N-representability conditions along a potential curve: starting from 6 electrons in 6 orbitals of 1,2,4-triazole

We compare three geometries.
A. 1,2,4-triazole (C₂H₃N₃, SMILES c1nc[nH]n1, with its heavy atoms numbered from the left). Bond lengths in Å: C1–N2 1.35; C1–N5 1.31; C1–H6 1.07.
B. 1,2,4-triazole, with its C1–H6 bond stretched from 1.07 to 1.75 Å. Bond lengths in Å: C1–N2 1.35; C1–N5 1.31.
C. 1,2,4-triazole, with its C1–H6 bond stretched from 1.07 to 2.55 Å. Bond lengths in Å: C1–N2 1.35; C1–N5 1.31.

We keep 6 electrons in 6 localized RHF/6-31G* orbitals, and freeze the other 30. Filled in the mean field: 1 = σ(C1–N2), 2 = σ(C1–H6), 3 = π(C1–N5). Empty: 4 = σ*(C1–H6), 5 = π*(N2–C1–N5), 6 = σ*(C1–N2).

H = Σ h_pq E_pq + ½ Σ (pq|rs)(E_pq E_rs − δ_qr E_ps), where E_pq = a_p†a_q + b_p†b_q, and a and b annihilate up and down electrons. Our bounds are for this finite model, defined by these rounded integrals, with h_pq = h_qp, (pq|rs) = (qp|rs) = (rs|pq) and all others zero. Repulsion integrals under 15 were replaced by their mean field. All energies are in millihartree. H leaves out the nuclear repulsion and the frozen electrons' energy, which change with the geometry, so only the gaps can be compared between geometries. Each integral is given at A/B/C.
h11 = −3254/−3163/−3101, h22 = −2940/−2343/−1994, h33 = −2309/−2233/−2183, h44 = −1970/−2003/−1884, h55 = −2149/−2047/−1982, h66 = −2055/−1935/−1863, h12 = −98/−81/−85, h14 = −50/0/22, h16 = −237/−195/−176, h24 = −348/−421/−484, h26 = −76/−59/−58, h35 = 284/262/240, h46 = −15/−33/−32
(11|11) = 805/802/797, (11|22) = 403/349/313, (11|33) = 352/353/352, (11|44) = 410/363/333, (11|55) = 441/443/443, (11|66) = 709/709/706, (22|22) = 716/530/433, (22|33) = 344/300/270, (22|44) = 658/523/440, (22|55) = 407/348/309, (22|66) = 434/366/325, (33|33) = 484/487/489, (33|44) = 340/304/279, (33|55) = 452/453/454, (33|66) = 364/365/365, (44|44) = 660/554/470, (44|55) = 400/353/321, (44|66) = 437/381/345, (55|55) = 480/480/481, (55|66) = 454/455/455, (66|66) = 686/687/686
(14|14) = 15/16/18, (15|15) = 16/18/19, (16|16) = 165/163/161, (24|24) = 158/167/184, (25|25) = 29/23/20, (26|26) = 24/18/16, (35|35) = 121/121/122, (45|45) = 20/19/18, (46|46) = 24/22/22, (56|56) = 27/27/27
(11|14) = 0/−35/−47, (11|16) = −45/−40/−36, (11|24) = 98/114/130, (11|26) = 38/37/39, (11|35) = −86/−88/−89, (11|46) = 0/21/27, (22|12) = 0/0/15, (22|14) = 25/27/25, (22|16) = 87/64/53, (22|24) = 17/25/24, (22|35) = −93/−70/−58, (33|16) = 54/54/53, (33|24) = 67/84/99, (33|35) = 55/56/55, (33|46) = −22/−22/−22, (44|14) = 19/25/23, (44|16) = 90/67/54, (44|35) = −88/−70/−59, (55|12) = 0/0/15, (55|16) = 50/50/50, (55|24) = 90/110/127, (66|14) = 0/−29/−39, (66|16) = −27/−27/−26, (66|24) = 108/125/141, (66|26) = 26/25/27, (66|35) = −86/−87/−87, (66|46) = 0/0/15
(12|16) = 0/16/19, (12|24) = 0/18/24, (13|56) = −15/−15/−15, (14|16) = 0/17/22, (14|46) = 16/0/0, (16|24) = 37/38/39, (16|35) = −26/−27/−27, (16|46) = 0/−20/−24, (23|25) = −19/0/0, (24|35) = −31/−36/−39, (25|45) = 21/20/18, (26|46) = 18/18/17

We want one set of conditions that bounds the energy E of the lowest singlet well at all three geometries. Which are needed where? The variational 2-RDM (two-electron reduced density matrix) lower bound, or bootstrap, is a semidefinite program. Its unknowns are the one- and two-body moments (expectation values), and it minimizes ⟨H⟩ under conditions that the true state meets. The moments that it finds, the minimizer, need not be those of any state. They can be taken real, and averaged over spin rotations and the changes of orbitals' signs that leave H unchanged. We start with the sum rules ⟨N⟩ = 6, ⟨E_pq N⟩ = 6⟨E_pq⟩ and ⟨S²⟩ = 0, and with ⟨O†O⟩ ≥ 0 for every O that removes two electrons (the P condition), adds two (Q) or moves one (G). At each step we try further conditions, going on to larger ones, up to a limit, if none gains much. We shortlist them by their results, and from that list keep the cheapest that lowers the largest gap at least nine tenths as much as the best.

For orbital 1, say, α1 = a1†a1, β1 = b1†b1, α1′ = 1 − α1, n1 = E11, m1 = 2 − n1, S1 is its spin, and z1, s1 and d1 project on zero, single and double occupation. Numbers are computed in floating point unless they are called proved. Proved bounds are rounded outwards. Unproved energies and gains can be off by 1 in their last digit, as we round them so that they add up. Working uses the printed numbers, an expectation value given without working uses the unrounded moments, and a 0 may be a small number rounded.

The upper bounds come from trial states. Their main configurations are given as the number of electrons in each orbital, with their weights rounded down.
At A, the lowest singlet eigenvector is at −10651.879, with 222000 96.6%, 220020 1.9%, 202200 0.65%, 022002 0.43%, 211110 0.08%, 112101 0.06%.
At B, the lowest singlet eigenvector is at −9721.644, with 222000 92.9%, 202200 4.1%, 220020 1.8%, 022002 0.41%, 211110 0.18%, 200220 0.09%.
At C, the lowest singlet eigenvector is at −9214.049, with 222000 80.7%, 202200 16.1%, 220020 1.6%, 022002 0.34%, 200220 0.33%, 112200 0.27%.

Step 1. P, Q and G leave gaps of 2.044, 2.761 and 3.204.

We look at A. We show a few of the moments, rounded, in units of 10⁻⁴. We mostly pick ones that differ a lot from the trial state's, or that a test below depends on.
moment | meaning | trial state | minimizer
z2 | σ(C1–H6) empty | 71 | 81
m2m3 | holes in σ(C1–H6) times holes in π(C1–N5) | 15 | 142
m3n4 | holes in π(C1–N5) times electrons in σ*(C1–H6) | 15 | 159
n4n5 | electrons in σ*(C1–H6) times electrons in π*(N2–C1–N5) | 15 | 169
S2·S4 | spin correlation of σ(C1–H6) and σ*(C1–H6) | −11 | −8
E52² | a pair from σ(C1–H6) to π*(N2–C1–N5) | −309 | −545
E61² | a pair from σ(C1–N2) to σ*(C1–N2) | −1343 | −1389
Against the trial state, the minimizer changes the terms of H that move no electrons by +2.85. Among the others, it saves most on moving a pair from σ(C1–N2) to σ*(C1–N2) (−0.75), then a pair from σ(C1–H6) to π*(N2–C1–N5) (−0.68), then two electrons from σ(C1–H6) and π(C1–N5) to σ*(C1–H6) and π*(N2–C1–N5) (−0.53).
With K = n4 + n5 + n6 electrons excited, ⟨K(K − 1)⟩/⟨K⟩ would be 1 for double excitations alone. It is 1.03 in the trial state and 1.85 in the minimizer, whose excitations come in larger bunches.

To find the numbered tests, we scan thousands of simple inequalities at the minimizer, and pick a few that it breaks, favouring short ones with a large estimated gain. For contrast, we sometimes add one that it meets.

(1) The spin of σ*(C1–H6) can couple to σ(C1–H6) only while that holds one electron, and S2·S4 is −¾ in a singlet and ¼ in a triplet. So S2·S4 ≥ −¾ s2.
⟨¾ s2 + S2·S4⟩ = ¾(7) + (−8) = −2.75, which is impossible. The trial state gives 0.4.

We look at B. The unit is now 10⁻⁵.
moment | meaning | trial state | minimizer
m2n5 | holes in σ(C1–H6) times electrons in π*(N2–C1–N5) | 671 | 4964
m3n5 | holes in π(C1–N5) times electrons in π*(N2–C1–N5) | 8069 | 8878
n4n5 | electrons in σ*(C1–H6) times electrons in π*(N2–C1–N5) | 598 | 5059
E61² | a pair from σ(C1–N2) to σ*(C1–N2) | −13264 | −13935
E42E53 | electrons from σ(C1–H6) to σ*(C1–H6) and from π(C1–N5) to π*(N2–C1–N5) | 8600 | 10582
Against the trial state, the minimizer changes the terms of H that move no electrons by +3.85. Among the others, it saves most on moving two electrons from σ(C1–H6) and π(C1–N5) to σ*(C1–H6) and π*(N2–C1–N5) (−1.43), then a pair from σ(C1–N2) to σ*(C1–N2) (−1.09), then a pair from σ(C1–H6) to π*(N2–C1–N5) (−1.09).
⟨K(K − 1)⟩/⟨K⟩ is 1.85, against 1.07 in the trial state.

(2) Let T = S1 + S3 + S5, the spin of σ(C1–N2), π(C1–N5) and π*(N2–C1–N5), and X = s3 − s1 − s5. If just 3 is singly occupied, X = 1 and a spin is left over, so T² ≥ ¾. Otherwise X ≤ 0. So T² ≥ ¾X.
⟨T² − ¾X⟩ = ⟨(3/2) s1 + (3/2) s5 + 2 S1·S3 + 2 S1·S5 + 2 S3·S5⟩ = (3/2)(129) + (3/2)(213) + 2(−53) + 2(30) + 2(−211) = 45, so it holds. The trial state gives 248.

(3) An odd number of electrons in π(C1–N5), σ*(C1–H6) and π*(N2–C1–N5) leaves a net spin. With Y = m3 + n4 − n5 − 1 and T = S3 + S4 + S5, Y + 2Tz is odd, so its square is at least 1, and averaging over rotations gives 3Y² + 4T² ≥ 3.
⟨Y²⟩ = ⟨1 − m3 − n4 + 3 n5 + 2 z3 + 2 d4 + 2 d5 + 2 m3n4 − 2 m3n5 − 2 n4n5⟩ = 100000 − 4581 − 9165 + 3(4630) + 2(2081) + 2(4398) + 2(2209) + 2(4448) − 2(8878) − 2(5059) = 98542
⟨T²⟩ = ⟨¾ s3 + ¾ s4 + ¾ s5 + 2 S3·S4 + 2 S3·S5 + 2 S4·S5⟩ = ¾(419) + ¾(369) + ¾(213) + 2(−133) + 2(−211) + 2(42) ≈ 147
⟨3Y² + 4T² − 3⟩ = 3(98542) + 4(147) − 300000 = −3786, which is impossible. The trial state gives 627.

We look at C. The unit is now 10⁻⁴.
moment | meaning | trial state | minimizer
d5 | π*(N2–C1–N5) doubly occupied | 199 | 227
m2n5 | holes in σ(C1–H6) times electrons in π*(N2–C1–N5) | 159 | 389
m3n4 | holes in π(C1–N5) times electrons in σ*(C1–H6) | 156 | 357
n4n5 | electrons in σ*(C1–H6) times electrons in π*(N2–C1–N5) | 157 | 390
E42E53 | electrons from σ(C1–H6) to σ*(C1–H6) and from π(C1–N5) to π*(N2–C1–N5) | 667 | 1087
Against the trial state, the minimizer changes the terms of H that move no electrons by +4.07. Among the others, it saves most on moving two electrons from σ(C1–H6) and π(C1–N5) to σ*(C1–H6) and π*(N2–C1–N5) (−3.28), then a pair from σ(C1–N2) to σ*(C1–N2) (−1.51), then a pair from π(C1–N5) to π*(N2–C1–N5) (−1.22).
⟨K(K − 1)⟩/⟨K⟩ is 1.26, against 1.09 in the trial state.

Erdahl's T1 condition is ⟨O†O + OO†⟩ ≥ 0 for any sum O of products of three annihilators. The three-body terms cancel.
(4) This tests the amplitude for moving an electron from σ(C1–N2) to σ(C1–H6) with the T1 operators u = a2a3a4, v = a2a3a6 and w = a1a3a4, writing (u,v) for ⟨u†v + vu†⟩.
(u,u) = ⟨α2α3α4 + α2′α3′α4′⟩ = ⟨½ n4 + ¼ m2m3 − ¼ m2n4 − ¼ m3n4 + ⅓ S2·S3 + ⅓ S2·S4 + ⅓ S3·S4⟩ = ½(3392) + ¼(356) − ¼(6697) − ¼(357) + ⅓(−6) + ⅓(−6) + ⅓(−10) ≈ 14.2
(v,v) = ⟨α2α3α6 + α2′α3′α6′⟩ = ⟨½ n6 + ¼ m2m3 − ¼ m2n6 − ¼ m3n6 + ⅓ S2·S3 + ⅓ S2·S6 + ⅓ S3·S6⟩ = ½(126) + ¼(356) − ¼(50) − ¼(117) + ⅓(−6) + ⅓(−1) + ⅓(6) ≈ 110
(w,w) = ⟨α1α3α4 + α1′α3′α4′⟩ = ⟨½ n4 + ¼ m1m3 − ¼ m1n4 − ¼ m3n4 + ⅓ S1·S3 + ⅓ S1·S4 + ⅓ S3·S4⟩ = ½(3392) + ¼(127) − ¼(131) − ¼(357) + ⅓(−4) + ⅓(5) + ⅓(−10) ≈ 1603
(u,v) = ⟨a6†a4 − a6†a4α2′ − a6†a4α3′⟩ = ⟨½ E64 − ⅙ E64m2 − ⅙ E64m3 − ⅙ E62E24 − ⅙ E63E34⟩ = ½(143) − ⅙(249) − ⅙(−177) − ⅙(137) − ⅙(−84) ≈ 51
(u,w) = ⟨−a2†a1α3′ + a2†a1α4⟩ = ⟨−⅙ E21m3 + ⅙ E21n4 − ⅙ E23E31 − ⅙ E41E24⟩ = −⅙(−175) + ⅙(599) − ⅙(−89) − ⅙(−293) ≈ 193
(v,w) = ⟨a2†a6†a4a1⟩ = ⟨⅙ E21E64 − ⅙ E61E24⟩ = ⅙(3) − ⅙(226) ≈ −37
For O = 6u − 2v − w, (O,O) = 36(14.2) + 4(110) + 1603 − 24(51) − 12(193) + 4(−37) ≈ −1134, which is impossible. The trial state gives 480.

(5) W = 3 S3·S5 − S2·S5 vanishes unless π*(N2–C1–N5) has an unpaired electron. If only orbital 3 has one too, W ≥ −9/4, and if only 2 has, W ≥ −¼. If both have, W is ½ in the quartet and −½ ± ½√13 in the doublets. So, rounding down, W ≥ −(19/8) s5.
⟨(19/8) s5 + 3 S3·S5 − S2·S5⟩ = (19/8)(26) + 3(−26) − 4 = −20.25, which is impossible. The trial state gives 3.1.

T2 is like T1, but for products of a creator followed by two annihilators. T2′ extends T2 by letting each of its two squares add its own single annihilators, on any of the same orbitals, to O. Braces limit O to some orbitals. Three sets in braces give the orbitals for each of O's three factors. Doublet or quartet limits O to that spin. We can ask that a few orbitals have a positive reduced density matrix, with only the electron numbers and spins that the other orbitals can complete. Its higher moments are new unknowns, shared with any other condition on those orbitals.
A condition's cost is its number of Lagrange multipliers: one for an equation or inequality, and r(r + 1)/2 for each spin block with r rows, which makes 2034 for P, Q and G. Its gain is the rise in the bound when we add it and solve again.
To search for good orbitals for a type of condition, we estimate the gains of many choices at one geometry, solve with up to three of the most promising, and list the best at that geometry. Other candidates may just take the orbitals of a numbered test. In all we solve with 17 conditions, and list 11.
condition | cost | gain at A | gain at B | gain at C | largest gap
(3) alone | 1 | 0.008 | 0.082 | 0.044 | 3.160
(4) with any coefficients | 6 | 0.113 | 0.236 | 0.550 | 2.654
(1) for every choice of orbitals | 30 | 0.062 | 0.073 | 0.097 | 3.107
T1 on {3}{1,2}{4,6} | 46 | 0.247 | 0.448 | 0.788 | 2.416
doublet T1 on {2,3}{2,3}{4,5,6} | 78 | 0.292 | 0.433 | 0.215 | 2.989
T2′ on {3,5} | 81 | 0.028 | 0.076 | 0.097 | 3.107
density matrix of {3,4,5} | 105 | 0.566 | 0.756 | 0.371 | 2.833
(5) for every choice of orbitals | 120 | 0.066 | 0.072 | 0.084 | 3.120
T1 on {1,2}{3,5}{4,6} | 172 | 0.363 | 0.591 | 0.899 | 2.305
quartet T1 | 210 | 0.280 | 0.510 | 0.849 | 2.355
doublet T2 on {3,5}†{1,2}{2,4,6} | 253 | 0.324 | 0.608 | 1.044 | 2.160
We keep doublet T2 on {3,5}†{1,2}{2,4,6}, and the gaps become 1.720, 2.153 and 2.160.

Step 2. The largest gap is at C.
moment | meaning | trial state | minimizer
d5 | π*(N2–C1–N5) doubly occupied | 199 | 218
m1n5 | holes in σ(C1–N2) times electrons in π*(N2–C1–N5) | 14 | 90
n5n6 | electrons in π*(N2–C1–N5) times electrons in σ*(C1–N2) | 10 | 75
S3·S5 | spin correlation of π(C1–N5) and π*(N2–C1–N5) | −18 | −23
E42E53 | electrons from σ(C1–H6) to σ*(C1–H6) and from π(C1–N5) to π*(N2–C1–N5) | 667 | 973

(6) W = 2 S3·S5 + S4·S5 vanishes unless π*(N2–C1–N5) has an unpaired electron. If only orbital 3 has one too, W ≥ −3/2, and if only 4 has, W ≥ −¾. If both have, W is ¾ in the quartet and −¾ ± ½√3 in the doublets. So, rounding down, W ≥ −(13/8) s5.
⟨(13/8) s5 + 2 S3·S5 + S4·S5⟩ = (13/8)(22) + 2(−23) + (−2) = −12.25, which is impossible. The trial state gives 2.9.

(7) An odd number of electrons in σ(C1–N2), π(C1–N5) and π*(N2–C1–N5) leaves a net spin. With Y = m1 + m3 − n5 − 1 and T = S1 + S3 + S5, Y + 2Tz is odd, so 3Y² + 4T² ≥ 3.
⟨Y²⟩ = ⟨1 − m1 − m3 + 3 n5 + 2 z1 + 2 z3 + 2 d5 + 2 m1m3 − 2 m1n5 − 2 m3n5⟩ = 10000 − 147 − 463 + 3(457) + 2(56) + 2(207) + 2(218) + 2(59) − 2(90) − 2(879) = 9903
⟨T²⟩ = ⟨¾ s1 + ¾ s3 + ¾ s5 + 2 S1·S3 + 2 S1·S5 + 2 S3·S5⟩ = ¾(35) + ¾(50) + ¾(22) + 2(−4) + 2(1) + 2(−23) = 28.25
⟨3Y² + 4T² − 3⟩ = 3(9903) + 4(28.25) − 30000 = −178, which is impossible. The trial state gives 18.6.

We solve with 23 conditions, and list 10.
condition | cost | gain at A | gain at B | gain at C | largest gap
doublet T1 on {3}{5,6}{1,3,5} | 45 | 0.193 | 0.175 | 0.191 | 1.978
T2′ on {3,5} | 81 | 0.059 | 0.090 | 0.103 | 2.063
T1 on {5}{3,4}{1,2,3} | 81 | 0.075 | 0.144 | 0.165 | 2.009
density matrix of {3,4,5} | 105 | 0.375 | 0.434 | 0.289 | 1.871
density matrix of {1,3,5} | 105 | 0.135 | 0.166 | 0.195 | 1.987
(6) for every choice of orbitals | 120 | 0.067 | 0.052 | 0.067 | 2.101
quartet T1 | 210 | 0.061 | 0.093 | 0.111 | 2.060
T1 on {1,2,4,6} | 220 | 0.575 | 0.580 | 0.460 | 1.700
T1 on {3,5}{2,3,6}{1,3,4,6} | 735 | 0.518 | 0.654 | 0.520 | 1.640
T2 on {1,2,4,6}†{3,5,6}{3,5,6} | 744 | 0.343 | 0.398 | 0.352 | 1.808
We keep T1 on {3,5}{2,3,6}{1,3,4,6}, and the gaps become 1.202, 1.499 and 1.640.

Step 3. The largest gap is at C.
moment | meaning | trial state | minimizer
m2m3 | holes in σ(C1–H6) times holes in π(C1–N5) | 155 | 71
m3n4 | holes in π(C1–N5) times electrons in σ*(C1–H6) | 156 | 67
m3n5 | holes in π(C1–N5) times electrons in π*(N2–C1–N5) | 814 | 864
E43² | a pair from π(C1–N5) to σ*(C1–H6) | 16 | 147
E42E53 | electrons from σ(C1–H6) to σ*(C1–H6) and from π(C1–N5) to π*(N2–C1–N5) | 667 | 888

(8) This tests the amplitude for moving a pair from σ(C1–H6) to σ*(C1–H6) with the T1 operators u = a3b3a5, v = a2b2a5 and w = a4b4a5.
(u,u) = ⟨α3β3α5 + α3′β3′α5′⟩ = ⟨½ n5 + z3 − ½ m3n5⟩ = ½(455) + 205 − ½(864) = 0.5
(v,v) = ⟨α2β2α5 + α2′β2′α5′⟩ = ⟨½ n5 + z2 − ½ m2n5⟩ = ½(455) + 1655 − ½(86) = 1839.5
(w,w) = ⟨α4β4α5 + α4′β4′α5′⟩ = ⟨1 − n4 − ½ n5 + d4 + ½ n4n5⟩ = 10000 − 3385 − ½(455) + 1675 + ½(74) = 8099.5
(u,v) = ⟨a3†b3†b2a2⟩ = ⟨½ E32²⟩ = ½(−4) = −2
(u,w) = ⟨a4†b4†b3a3⟩ = ⟨½ E43²⟩ = ½(147) = 73.5
(v,w) = ⟨a4†b4†b2a2⟩ = ⟨½ E42²⟩ = ½(−7382) = −3691
For O = 13u − 2v − w, (O,O) = 169(0.5) + 4(1839.5) + 8099.5 − 52(−2) − 26(73.5) + 4(−3691) = −1029, which is impossible. The trial state gives 289.

We solve with 15 conditions, and list 6.
condition | cost | gain at A | gain at B | gain at C | largest gap
T1 on {5}{2,3,4}{2,3,4} | 51 | 0.150 | 0.177 | 0.066 | 1.574
T2′ on {3,5} | 81 | 0.000 | 0.000 | 0.002 | 1.638
density matrix of {3,4,5} | 105 | 0.248 | 0.255 | 0.154 | 1.486
doublet T2 on {1,2,4,6}†{6}{1,2,6} | 210 | 0.253 | 0.095 | 0.037 | 1.603
doublet T1 on {4,6}{2,5,6}{1,2,4,5} | 435 | 0.495 | 0.416 | 0.270 | 1.370
doublet T1 on {1,4,5}{2,4,6}{1,2,5,6} | 666 | 0.638 | 0.630 | 0.488 | 1.152
We keep doublet T1 on {1,4,5}{2,4,6}{1,2,5,6}, and the gaps become 0.564, 0.869 and 1.152.

Step 4. The largest gap is at C.
moment | meaning | trial state | minimizer
m2m3 | holes in σ(C1–H6) times holes in π(C1–N5) | 155 | 41
m2n5 | holes in σ(C1–H6) times electrons in π*(N2–C1–N5) | 159 | 44
n4n5 | electrons in σ*(C1–H6) times electrons in π*(N2–C1–N5) | 157 | 40
E42E53 | electrons from σ(C1–H6) to σ*(C1–H6) and from π(C1–N5) to π*(N2–C1–N5) | 667 | 899
E61E42 | electrons from σ(C1–N2) to σ*(C1–N2) and from σ(C1–H6) to σ*(C1–H6) | −344 | −420

We solve with 25 conditions, and list 12.
condition | cost | gain at A | gain at B | gain at C | largest gap
density matrix of {2,3,5} | 105 | 0.032 | 0.070 | 0.062 | 1.090
doublet T1 on {2,4}{3,5}{1,2,4} | 136 | 0.000 | 0.003 | 0.123 | 1.029
doublet T2 on {3,5}†{2,4}{3,5} | 136 | 0.007 | 0.013 | 0.009 | 1.143
T1 on {3,5}{1,2,4}{2,4,6} | 484 | 0.014 | 0.044 | 0.229 | 0.923
T2′ on {3,4,5} | 606 | 0.033 | 0.060 | 0.022 | 1.130
T1 on {1,2,3}{1,2,3}{3,4,5,6} | 616 | 0.051 | 0.031 | 0.023 | 1.129
density matrix of {2,3,4,5} | 860 | 0.114 | 0.132 | 0.285 | 0.867
T1 on {1,2,3,4,5} | 875 | 0.080 | 0.116 | 0.207 | 0.945
quartet T2 on {1,2,4,6}†{3,5,6}{1,2,4,5,6} | 1176 | 0.111 | 0.117 | 0.316 | 0.836
doublet T2 on {2,3,4,5,6}†{2,4}{1,2,4,5} | 1830 | 0.004 | 0.041 | 0.221 | 0.931
all of T1 | 2695 | 0.314 | 0.306 | 0.469 | 0.683
T2 on {1,2,3,4,5}†{2,3,5}{2,3,4,5} | 3315 | 0.070 | 0.108 | 0.207 | 0.945
We keep all of T1, and the gaps become 0.250, 0.563 and 0.683.

Step 5. The largest gap is at C.
moment | meaning | trial state | minimizer
m2m3 | holes in σ(C1–H6) times holes in π(C1–N5) | 155 | 23
m2n5 | holes in σ(C1–H6) times electrons in π*(N2–C1–N5) | 159 | 27
n4n5 | electrons in σ*(C1–H6) times electrons in π*(N2–C1–N5) | 157 | 26
E42E53 | electrons from σ(C1–H6) to σ*(C1–H6) and from π(C1–N5) to π*(N2–C1–N5) | 667 | 757
E61E42 | electrons from σ(C1–N2) to σ*(C1–N2) and from σ(C1–H6) to σ*(C1–H6) | −344 | −439

We solve with 15 conditions, and list 8.
condition | cost | gain at A | gain at B | gain at C | largest gap
quartet T1 | 210 | 0.000 | 0.000 | 0.000 | 0.683
T2′ on {3,5,6} | 606 | 0.006 | 0.005 | 0.004 | 0.679
density matrix of {2,4,5,6} | 860 | 0.032 | 0.021 | 0.114 | 0.569
quartet T2 on {1,2,3,4,6}†{1,3,4,5,6}{2,3,4,5,6} | 2850 | 0.047 | 0.046 | 0.048 | 0.635
T2′ on {1,2,4,6} | 2928 | 0.014 | 0.018 | 0.020 | 0.663
doublet T2 on {2,3,4,6}†{2,4,6}{1,2,3,4,6} | 3570 | 0.002 | 0.000 | 0.028 | 0.655
doublet T2 on {2,3,4,5,6}†{3,5}{1,2,4,5,6} | 4560 | 0.074 | 0.054 | 0.006 | 0.677
doublet T2 on {2,3,4,5,6}†{2,4,5}{1,2,3,4,5,6} | 9180 | 0.064 | 0.213 | 0.208 | 0.475
We keep doublet T2 on {2,3,4,5,6}†{2,4,5}{1,2,3,4,5,6}, and the gaps become 0.186, 0.350 and 0.475.

Step 6. The largest gap is at C.
moment | meaning | trial state | minimizer
m2m3 | holes in σ(C1–H6) times holes in π(C1–N5) | 155 | 114
m2n5 | holes in σ(C1–H6) times electrons in π*(N2–C1–N5) | 159 | 120
m3n4 | holes in π(C1–N5) times electrons in σ*(C1–H6) | 156 | 117
E53² | a pair from π(C1–N5) to π*(N2–C1–N5) | −2777 | −2804
E42E53 | electrons from σ(C1–H6) to σ*(C1–H6) and from π(C1–N5) to π*(N2–C1–N5) | 667 | 720

We solve with 5 conditions, and list 3.
condition | cost | gain at A | gain at B | gain at C | largest gap
quartet T1 | 210 | 0.000 | 0.000 | 0.000 | 0.475
density matrix of {1,2,4,6} | 860 | 0.026 | 0.039 | 0.041 | 0.434
doublet T2 on {1,2,3,4,5,6}†{1,3,4,5}{1,3,4,5,6} | 10440 | 0.020 | 0.054 | 0.080 | 0.395
We keep doublet T2 on {1,2,3,4,5,6}†{1,3,4,5}{1,3,4,5,6}, and the gaps become 0.166, 0.296 and 0.395.

The non-parallelity error, the largest gap less the smallest, has gone from 1.160 to 0.229. For comparison, P, Q and G would leave 0.250, 0.563 and 0.683 with all of T1 at a cost of 2695, or 0.026, 0.077 and 0.111 with all of T2′ at a cost of 30201.

For the conditions that we kept, the Lagrange multipliers write H as a constant plus terms with nonnegative expectation values (a sum-of-squares certificate, too long to print). Rounding them and the trial states, checking in exact arithmetic and rounding the result outwards proves −10652.045 ≤ E(A) ≤ −10651.878, −9721.941 ≤ E(B) ≤ −9721.644 and −9214.444 ≤ E(C) ≤ −9214.049.
Evaluating the certificate in the trial state shows where the remaining gap at C is, rounded so as to add up: 0.016 in P, 0.012 in Q, 0.131 in G, 0.085 in all of T1, 0.092 in doublet T2 on {2,3,4,5,6}†{2,4,5}{1,2,3,4,5,6} and 0.059 in doublet T2 on {1,2,3,4,5,6}†{1,3,4,5}{1,3,4,5,6}. The other conditions have under 0.001 each.